Certifying the spin gap of 1,3,5-triazine in the Pariser–Parr–Pople model

The molecule is C₃H₃N₃, with the SMILES c1ncncn1. Its six heavy atoms, numbered in that order, have one π orbital each, and the six bonds are 1–2–3–4–5–6 and 1–6. The Hamiltonian is H = −t Σ hᵢⱼ + Σ εᵢnᵢ + U Σ nᵢ↑nᵢ↓ + Σ Vᵢⱼ(nᵢ − 1)(nⱼ − 1), where hᵢⱼ = Σσ (c†ᵢσ cⱼσ + h.c.) hops along a bond. Here t = 2.4 eV and U = 11.13 eV. The site energy εᵢ is −2 eV on nitrogens 2, 4 and 6, and 0 elsewhere. The geometry is idealized as flat, with bonds of 1.4 Å and regular rings. The last sum has each pair of atoms once. At r Å apart, Vᵢⱼ is the Mataga–Nishimoto form U/(1 + Ur/14.4) rounded to 0.01 eV, which at the shortest distances gives 5.35 eV at 1.40 Å, 3.87 eV at 2.425 Å and 3.52 eV at 2.80 Å.

For six π electrons in this finite lattice model, E(S) is the lowest energy with total spin S. Which spin lies lowest, and by how much?

Bounds are rounded outwards (lower ones down, upper ones up, after a tiny safety margin that can shift even round values). Gaps and percentages come from the rounded numbers.

The Hückel levels are −5.903, −3.600 (twice), 1.600 (twice) and 3.903 eV, so six free electrons close a shell below a gap of 5.200 eV.

S | multiplets | free electrons | E(S) ≤ (numerical eigenvector)
0 | 175 | −26.21 | −18.228
1 | 189 | −21.01 | −15.256
2 | 35 | −15.81 | −11.488
3 | 1 | −6.00 | −5.999

The trial states suggest Δ = E(1) − E(0) ≈ 2.972 eV, but a positive lower bound on Δ needs a lower bound on E(1) above −18.228 eV. We minimize ⟨H⟩ over moments for which ⟨A†B⟩ is a positive semidefinite matrix, and verify the dual solution in interval arithmetic. The sector enters as ⟨A†Z⟩ = 0 for Z = Σnᵢ − 6 and the total Sᶻ − S and S⁺, which annihilate a multiplet's top state. Moments are averaged over the six permutations of the atoms that preserve H. Rung 0 draws A and B from 1, cᵢσ, nᵢ, nᵢ↑nᵢ↓, cᵢ↑cᵢ↓ and the spins Sᵢ, and each later rung adds a family, all together with adjoints, spin-rotated images and i ↔ j.

rung | added | moments | seconds | E(0) ≥ | E(1) ≥ | Δ ≥ | Δ ≤
0 | – | 30 and 52 | 0.2 | −25.201 | −20.401 | −2.173 | 9.945
1 | nᵢ↓cᵢ↑ on the 6 atoms | 40 and 72 | 0.2 | −20.016 | −17.136 | 1.092 | 4.760
2 | c†c and cc on all 15 pairs (the D, Q and G conditions) | 106 and 232 | 1.2 | −18.452 | −15.340 | 2.888 | 3.196
3 | Sᶻᵢcⱼ↑ + S⁻ᵢcⱼ↓ on the 6 bonds | 125 and 270 | 1.4 | −18.444 | −15.340 | 2.888 | 3.188
4 | nᵢcⱼ↑ on the 6 bonds | 158 and 338 | 1.6 | −18.422 | −15.339 | 2.889 | 3.166
5 | c†ⱼ↓cᵢ↑cᵢ↓ on the 6 bonds | 203 and 428 | 2.3 | −18.374 | −15.332 | 2.896 | 3.118
6 | Sᶻᵢcₖ↑ + S⁻ᵢcₖ↓ on the 6 pairs i, k two bonds apart | 251 and 538 | 4.0 | −18.312 | −15.329 | 2.899 | 3.056
7 | the spin-½ parts of c†cc, one factor per atom, on the 6 connected triples | 434 and 955 | 14 | −18.261 | −15.297 | 2.931 | 3.005

Rung 1 is the first to prove Δ > 0, and the last bracket is 2.5% as wide as the expected gap. For the other spins, rung 1 without the condition on S⁺ gives E(S) ≥ −12.712 eV for all S ≥ 2. So the ground state is a singlet, and these bounds put every other spin at least 2.931 eV higher. Here the sectors are small enough for verified Cholesky factorizations of H − E. With the numerical eigenvectors they give −18.2283 ≤ E(0) ≤ −18.2282 eV and −15.2570 ≤ E(1) ≤ −15.2569 eV, so 2.9712 ≤ Δ ≤ 2.9714 eV. The differences of each rung's two lower bounds, 2.880, 3.112, 3.104, 3.083, 3.042, 2.983 and 2.964 eV from rung 1 on, are only estimates. At rung 7, a rotation-invariant mixture with only ⟨S²⟩ ≥ 2 has 434 moments and gives E(1) ≥ −16.446 eV, a loss of 1.149 eV. Keeping Sᶻ = 1 but dropping the condition on S⁺ gives −15.298 eV, a loss of 0.001 eV.

Some uncertified moments at rung 7, beside the symmetry-averaged trial states', are:

moment | S = 0, optimum | S = 0, trial | S = 1, optimum | S = 1, trial
⟨Sᶻ₁⟩ | 0.000 | 0.000 | 0.167 | 0.167
⟨Sᶻ₂⟩ | 0.000 | 0.000 | 0.167 | 0.167
⟨h₁₂⟩ | 1.216 | 1.220 | 0.895 | 0.897
electrons per orbital at −5.903 | 1.948 | 1.949 | 1.883 | 1.885
electrons per orbital at −3.600 | 1.881 | 1.886 | 1.454 | 1.455
electrons per orbital at 1.600 | 0.119 | 0.114 | 0.546 | 0.545
electrons per orbital at 3.903 | 0.053 | 0.051 | 0.117 | 0.115